Lowest level of a polyomino of 14 squares with repulsive and attractive walls

· A B C D ·
E F G H I ·
J K · L M N

In the union of these 14 unit squares, a particle has the energy ∫|∇ψ|² + ∮αψ², so that ∂ψ/∂n + αψ = 0 on the boundary. Here α = −1 along the right of K, the left of A and the right of DI; and α = 1 on every other wall. Bound the lowest eigenvalue λ, in the continuum, and decide its sign. How does λ respond to a change of one wall?

Bounds are rounded outwards (lower ones down, upper ones up). Gaps come from the printed numbers.

A constant ψ gives λ ≤ (1×16 − 1×4)/14 = 6/7. Along a straight run of squares, the energy per unit probability is at least the lowest level of an interval with the same length and end coefficients.

direction | runs | length | α at the ends | level ≥
along x | ABCD | 4 | −1, −1 | −1.067
along x | EFGHI | 5 | −1, 1 | −1
along x | JK | 2 | −1, 1 | −1
along x | LMN | 3 | 1, 1 | 0.434
along y | AFK, CHL, DIM | 3 | 1, 1 | 0.434
along y | BG, EJ | 2 | 1, 1 | 0.740
along y | N | 1 | 1, 1 | 1.707

No square's two runs are cheaper than A's, so slicing gives λ ≥ −0.633.

From above, try a piecewise bilinear ψ with these corner values:

 ·  2  1  2  5 14  ·
 0  1  2  4  8 20  ·
 0  1  2  3  6  7  1
 0  1  1  1  3  2  2

Summed over A to N, ∫|∇ψ|² = (4 + 28 + 112 + 792 + 6 + 6 + 16 + 88 + 712 + 6 + 4 + 76 + 100 + 114)/6 = 344 and ∫ψ² = (82 + 196 + 868 + 5364 + 12 + 84 + 280 + 1036 + 4108 + 12 + 58 + 418 + 778 + 372)/36 = 1139/3. The integral of ψ² is 493 where α = −1 and 163 where α = 1. So λ ≤ 42/1139 ≤ 0.03688.

Hersch's method gives each shared edge its own number p, and adds p∫ψ² over that edge to the energy on one side and −p∫ψ² on the other, which changes nothing in total. Each square then separates into intervals with these Robin coefficients at their ends (α at walls), and λ is at least the lowest square's level. The table gives each interval's two coefficients and its ground state, with rounded constants and coordinates measured within the square, and adds up the exact levels, each rounded down.

square | x ends: ground state | y ends: ground state | level ≥
A | (−1, −0.26): cosh(1.27(1−x) − 0.21) | (0.61, 1): cos(1.18y − 0.48) | −1.615 + 1.392 = −0.223
B | (0.26, −0.77): cosh(0.920x + 0.29) | (−0.09, 1): cos(0.789y + 0.11) | −0.847 + 0.622 = −0.225
C | (0.77, −0.96): cosh(0.994x + 1.0) | (0.02, 1): cos(0.875y − 0.023) | −0.989 + 0.765 = −0.224
D | (0.96, −1): cosh(1.01x + 1.9) | (0.04, 1): cos(0.889y − 0.045) | −1.013 + 0.790 = −0.223
E | (1, −1.14): cosh(1.16x + 1.3) | (0.34, 1): cos(1.06y − 0.31) | −1.338 + 1.131 = −0.207
F | (1.14, −0.14): cos(0.790x − 0.97) | (−0.1, −0.61): cosh(0.915y − 0.11) | 0.623 − 0.837 = −0.214
G | (0.14, −0.85): cosh(1.03x + 0.14) | (1, 0.09): cos(0.923y − 0.83) | −1.065 + 0.851 = −0.214
H | (0.85, −0.79): sinh(0.775x + 1.5) | (0.47, −0.02): cos(0.618y − 0.65) | −0.600 + 0.381 = −0.219
I | (0.79, −1): cosh(1.03x + 1.0) | (1.34, −0.04): cos(0.924y − 0.97) | −1.071 + 0.853 = −0.218
J | (1, −0.76): sinh(0.695x + 0.86) | (1, −0.34): sin(0.511y + 0.47) | −0.483 + 0.261 = −0.222
K | (0.76, −1): cosh(1.04x + 0.93) | (1, 0.1): cos(0.929y − 0.82) | −1.081 + 0.863 = −0.218
L | (1, −0.65): sinh(0.519x + 0.57) | (1, −0.47): sin(0.226y + 0.22) | −0.270 + 0.050 = −0.220
M | (0.65, 1.36): cos(1.28x − 0.47) | (1, −1.34): cosh(1.37y + 0.93) | 1.646 − 1.870 = −0.224
N | (−1.36, 1): cosh(1.39(1−x) + 0.91) | (1, 1): cos(1.31y − 0.65) | −1.927 + 1.707 = −0.220

Hence λ ≥ −0.225, set by B. Subdividing tightens this. Each row below uses the optimal p on its grid for the lower bound, and Rayleigh–Ritz with piecewise biquadratic functions for the upper one. The best trial state's kinetic energy is 1.17. Graded parts grow as 1:3:5:… from both ends.

parts per side | numbers p | functions | lower | upper | gap/kinetic energy | time
1 | 18 | 77 | −0.220 | −0.141 | 6.8% | 9 ms
2 equal | 92 | 265 | −0.191 | −0.154 | 3.2% | 20 ms
4 graded | 408 | 977 | −0.172 | −0.161 | 0.94% | 50 ms
8 graded | 1712 | 3745 | −0.1650 | −0.1622 | 0.24% | 0.2 s
16 graded | 7008 | 14657 | −0.16314 | −0.16244 | 0.060% | 0.9 s

The attraction pulls λ below zero, which row 1 above is the first to prove.

With a single wall changed, the same two methods give these enclosures of λ, for seven of the twelve walls.

wall | α | lower | upper
right of DI | −1 → 0 | 0.3148 | 0.3171
left of A | −1 → 0 | −0.1593 | −0.1580
right of K | −1 → 0 | −0.1609 | −0.1596
top of N | 1 → 0 | −0.1908 | −0.1899
bottom of G | 1 → 0 | −0.1766 | −0.1753
left of EJ | 1 → 0 | −0.1650 | −0.1637
top of ABCD | 1 → 0 | −0.6342 | −0.6334